The vertical doublet–quartet gap of BeGa, by partitioning

BeGa has a bond of 2.41 Å, with z pointing from Be to Ga. Ĥ is the Coulomb Hamiltonian of 5 electrons (30 more are frozen) in 8 orbitals: 8σ² 9σ² 4π¹ of Hartree–Fock (ROHF) in cc-pVTZ, and the 5 virtual combinations closest to the ANO-RCC-MB space. Its rounded integrals define a finite-basis problem, not the continuum one. Energies are in mEh, with totals counted from E(ROHF) = −1937.829 Eh. The spin-averaged Fock levels are 8σ −475 (68% on Ga), 9σ −283 (52% on Be), 4π −85/25, 10σ 25 (63% on Be), 5π 129/138 and 11σ 316 (52% on Be). Percentages are uncertified weights of orbitals on atoms and, below, of vectors in excitations i → a of the ROHF determinant (only the largest are listed). The active orbitals are then relaxed to minimize the mean energy of the two states below (CASSCF), and keep their names.

Bound G = E(quartet) − E(doublet) between the lowest states of each spin in these orbitals (labels in C₂v), from growing sets of perturbatively selected configurations. Bounds are rounded outwards. Widths are taken from the printed bounds; other table entries, intermediate steps and diagnostics use unrounded values.

As an exception, the bounds on G come from the printed bounds on the two energies. The Ritz bound U is rounded up.

Each set starts from the heaviest configuration in its spin's lowest state, as found by an untimed diagonalization. The kept configurations give a Ritz bound U, with residual r. Replacing Ĥ's block among the others by anything smaller gives a lower bound, as a small Schur complement. Two choices are a flat floor q, and a scaled diagonal U + κ(D − U), with D each configuration's mean energy. The best q and κ are found from that whole block, and proved by Cholesky factorizations. For small r, the scaled bound is usually about U − e₂/κ, where e₂ = Σr²/(D − U) is the second-order correction.

The doublet (252 ²B₁ states) starts from ROHF's occupations. Its largest second-order terms are 21.6 (9σ² → 10σ²), 14.6 (8σ 9σ → 4π 5π) and 11.8 (9σ 4π → 10σ 5π). With a residual norm of 196.10 and q = 9, the flat bound is 5.61 − √(3.39² + 196.10²) ≈ −190.6.
kept | ms | U | ‖r‖ | q | flat bound | e₂ | κ | scaled bound | state that limits κ
1 | 26 | 2.3 | 196 | 9 | −190.6 | 83.9 | 0.03 | −186.0 | 79% 9σ → 10σ
4 | 24 | −23.3 | 175 | 10 | −184.3 | 50.0 | 0.16 | −156.2 | 76% 9σ → 10σ
14 | 25 | −38.6 | 147 | 15 | −179.7 | 34.3 | 0.24 | −136.5 | 70% 9σ → 10σ
28 | 24 | −59.7 | 94.8 | 77 | −114.3 | 10.4 | 0.44 | −83.2 | 62% 4π → 5π
61 | 24 | −68.5 | 49.0 | 84 | −87.8 | 2.31 | 0.49 | −73.6 | 67% 4π → 5π
114 | 28 | −70.37 | 25.3 | 307 | −72.23 | 0.555 | 0.61 | −71.34 | 25% 8σ 9σ → 4π²
With 61 kept, the scaled bound is 2.6 under the uncertified −70.957, and the flat one 17. Plain U − e₂ is no bound: with 28 kept it gives −70.1, above that −70.957.

The quartet (126 ⁴B₁ states) starts from 9σ → 10σ. Its largest second-order terms are 9.84 (8σ 4π → 10σ 5π), 8.47 (8σ 9σ² → 4π 10σ 5π) and 6.48 (8σ² 9σ → 4π² 10σ). With a residual norm of 170.05 and q = 80, the flat bound is 51.85 − √(28.15² + 170.05²) ≈ −120.6.
kept | ms | U | ‖r‖ | q | flat bound | e₂ | κ | scaled bound | state that limits κ
1 | 6 | 23.8 | 170 | 80 | −120.6 | 61.5 | 0.29 | −89.1 | 53% 9σ 4π → 10σ 5π
3 | 6 | 11.6 | 153 | 86 | −109.1 | 42.4 | 0.36 | −71.0 | 57% 9σ 4π → 10σ 5π
9 | 6 | −3.3 | 120 | 86 | −86.9 | 23.9 | 0.40 | −53.0 | 56% 9σ 4π → 10σ 5π
17 | 9 | −14.3 | 96.3 | 89 | −76.3 | 12.8 | 0.45 | −41.2 | 60% 9σ 4π → 10σ 5π
35 | 12 | −24.4 | 47.2 | 130 | −40.9 | 2.87 | 0.61 | −29.6 | 74% 9σ 4π → 10σ 5π
58 | 14 | −26.90 | 21.1 | 365 | −28.15 | 0.469 | 0.72 | −27.59 | 31% 8σ 9σ → 4π 5π
With 35 kept, the scaled bound is 2.2 under the uncertified −27.374, and the flat one 14. Plain U − e₂ is no bound: with 17 kept it gives −27.1, above that −27.374. Ignoring the signs outside the kept 35, as Gershgorin's discs do, would cut κ from 0.61 to 0.12.

Factorizations show that no other symmetry of either spin in this space falls below its bound. Row by row, with the better lower bound, G lies in [−91.4, 209.8], [−47.7, 167.8], [−14.4, 133.2], [18.5, 68.9], [38.9, 49.2] and [42.78, 44.44]. The last is [1.164, 1.210] eV, with a width of 3.8% of the uncertified |G| = 43.58 mEh. In this space the doublet is lower, as row 4 is the first to show.

Varying Be–Ga, with new orbitals and about 45% kept:
Be–Ga | doublet | energy | quartet | energy | G
2.10 Å | ²B₁, 84% ROHF's occupations | [−58.2, −57.0] | ⁴A₂, 89% 9σ → 4π | [−25.5, −23.7] | [31.5, 34.5]
2.41 Å | ²B₁, 85% ROHF's occupations | [−71.34, −70.37] | ⁴B₁, 91% 9σ → 10σ | [−27.59, −26.90] | [42.78, 44.44]
2.80 Å | ²B₁, 85% ROHF's occupations | [−70.8, −69.5] | ⁴B₁, 82% 9σ → 10σ | [−12.3, −10.4] | [57.2, 60.4]
3.30 Å | ²B₁, 86% ROHF's occupations | [−67.31, −66.62] | ⁴B₁, 65% 9σ → 10σ | [8.3, 11.6] | [74.92, 78.91]
3.90 Å | ²B₁, 87% ROHF's occupations | [−66.22, −65.99] | ⁴B₁, 53% 9σ → 10σ | [26.2, 27.9] | [92.19, 94.12]

So G rises at each step from 2.10 Å to 3.90 Å.